Bound states of a waveguide link with two leads

← A · ↑
· B C D

A to D are unit squares. Each arrow continues its row or column to infinity. With hard walls, bound the eigenvalues λₙ of −∇² below the continuum.

Bounds are rounded outwards (lower ones down, upper ones up). Gaps and binding energies come from the printed numbers.

The leads are 1 wide, so the continuum's edge is π² = 9.869604. Cutting off the leads and separating these pieces, with Neumann conditions on all sides that aren't entirely wall, can only lower any level that lies below the edge:

piece | size | hard on | levels/π²
AB | 1×2 | bottom, top | 0 + (1/2)² = 1/4; too high: 0 + 1 = 1
C | 1×1 | bottom, top | too high: 0 + 1 = 1
D | 1×1 | right, bottom | (1/2)² + (1/2)² = 1/2; too high: (1/2)² + (3/2)² = 5/2

With two values below 1, at most two levels lie there. Hard walls around BCD give 10/9, too high to show binding.

Cut each lead off. A hard wall at the cut raises the levels. A Robin wall with the coefficient κ = √(t − ε), where t is that lead's threshold, can only lower any level that lies below the energy ε. With ε at the edge, finite elements (Lehmann–Goerisch from below, Ritz from above) bracket the count:

lead kept, in widths | Robin levels ≥ | hard levels ≤ | count | time
0 | 7.635, 8.359, 11.93 | 9.407, 12.30 | 1 to 2 | 0.2 s
1/2 | 8.262, 9.032, 11.28 | 8.700, 10.15 | 1 to 2 | 0.3 s
3/2 | 8.432, 9.267, 10.50 | 8.473, 9.460, 11.54 | 2 | 0.4 s

Putting ε at each level gives the lower bounds below, and trial tails that decay at the rate κ give the upper ones. Binding is the edge minus the upper bound.

n | κ | lower | upper | binding/edge | gap/binding
1 | 1.19 | 8.45180 | 8.45214 | 14.4% | 0.024%
2 | 0.7237 | 9.34539 | 9.34557 | 5.31% | 0.034%

So exactly two levels lie below the edge. The maps give the trial probabilities in percent (uncertified), with the sign of ψ, or ± where both signs matter.

n = 1, with 12% in the leads:
32  ·  ·
35 15  6

n = 2, with 37% in the leads:
 −9   ·   ·
 −2 +12 +40